Quantum bond vibrations in an acyclic C₇H₉⁻ skeleton

In a Su–Schrieffer–Heeger model without Coulomb terms, 8 π electrons in all, each of spin ½, move on 7 carbon atoms, bonded along 1–2–3–4–5, 3–6–7. The one-electron matrix h has −t on each of the 6 bonds, and each t is the coordinate of its own untruncated oscillator, with the potential (t − 1)²/κ and the quantum ω. In units of an unstrained bond's hopping, κ = 1 and ω = 0.05. Enclose the ground energy E, counted from the free oscillators' zero-point energy.

Bounds are rounded outwards (lower ones down, upper ones up), and both terms of a bond's energy are rounded so as to lower it. The tables' gaps come from the printed numbers.

At t = 1, det(x + h) = x(x − 1)²(x + 1)²(x − 2)(x + 2). The occupied Hückel levels are −2.000, −1.000, −1.000, 0, which give −8.000. A Lewis structure that doubles 2–3, 4–5, 6–7, at t = 2, gives E ≤ −3·3 = −9.

At any geometry the electrons' energy is at least −tr|X| + μ, with X = h − μ, and tr|X| ≤ tr(A + XA⁻¹X)/2 for every matrix A > 0. That is quadratic in the t's, so H lies above a set of softened harmonic oscillators. For μ = 0 and a diagonal A, each atom adds −A/2. A bond gains −ct², with c the mean of 1/A on its two atoms, and its ground energy is −c/(1 − κc) + (ω/2)(√(1 − κc) − 1).
A = 2.3, as in McClelland's bound, gives E ≥ −7·1.15 − 6(0.7693 + 0.0063) = −12.7036. Better, take A = 1.9 on the three atoms with one bond, 2.5 on the three atoms with two bonds and 2.8 on the one atom with three bonds:
three bonds of type 1–2: c = 44/95, 1 − κc = 51/95, energy −0.8628 − 0.0067
three bonds of type 2–3: c = 53/140, 1 − κc = 87/140, energy −0.6092 − 0.0053
So E ≥ −(3·1.9 + 3·2.5 + 1·2.8)/2 − 3·0.8695 − 3·0.6145 = −12.452.

From above, relaxing the bonds to t = 1 + κp, with p the bond order, moves the levels to −3.15, −1.86, −1.86, 0, at an elastic cost of 2.889. From the unrounded levels, that determinant gives E ≤ −10.864, and mixing in states with one phonon and one electron–hole pair gives E ≤ −10.877 (10 ms). The unrounded levels' HOMO–LUMO gap goes from 1.000 to 1.864. The tables give upper minus lower bound relative to the upper bound's gain over Hückel, here 2.877. The choice A = |X|, with μ at the Fermi level, makes the inequality exact at one geometry. At the relaxed one its diagonal is 1.81, 2.29, 2.37, 2.29, 1.81, 2.29, 1.81. The first two rows are worked above, and each later bound is a separate certificate with a full matrix A.
A | E ≥ | gap
a number | −12.7036 | 63%
by number of bonds | −12.452 | 55%
|X| with every t ≈ 1.66 | −11.406 | 18%
|X| at the relaxed geometry | −10.926 | 1.7%
optimized (70 ms) | −10.925 | 1.7%

At the relaxed geometry the comparison potential touches the true one and is convex, so for classical nuclei that geometry is the global minimum (to 10⁻⁶ in energy). The optimized A leaves frequencies of 0.49, 0.49, 0.54, 0.68, 0.68, 0.76 times ω. Against the determinant it loses 0.061, 0.92% of that in the potential's minimum and 99.08% in zero-point energy, while the phonon admixture gains 0.013. Uncertified:
bonds | Hückel p | relaxed t | mean t in the lower bound
1–2, 4–5, 6–7 | 0.83 | 1.86 | 1.86
2–3, 3–4, 3–6 | 0.50 | 1.47 | 1.46

one change | range of relaxed t | E ≥, relaxed A | E ≥, optimized A | E ≤ | gap
ω = 0.03 | as above | −10.902 | −10.901 | −10.872 | 1.0%
ω = 0.3 | as above | −11.229 | −11.208 | −10.934 | 9.3%
ω = 0.5 | as above | −11.471 | −11.421 | −10.972 | 15%
ω = 1 | as above | −12.077 | −11.917 | −11.047 | 29%
κ = 0.1 | 1.05 to 1.08 | −8.2918 | −8.2917 | −8.2857 | 2.1%
κ = 0.2 | 1.10 to 1.17 | −8.584 | −8.584 | −8.572 | 2.1%
κ = 0.3 | 1.15 to 1.25 | −8.876 | −8.876 | −8.858 | 2.1%
κ = 1.2 | 1.55 to 2.04 | −11.514 | −11.512 | −11.457 | 1.6%
κ = 1.5 | 1.68 to 2.31 | −12.398 | −12.396 | −12.329 | 1.5%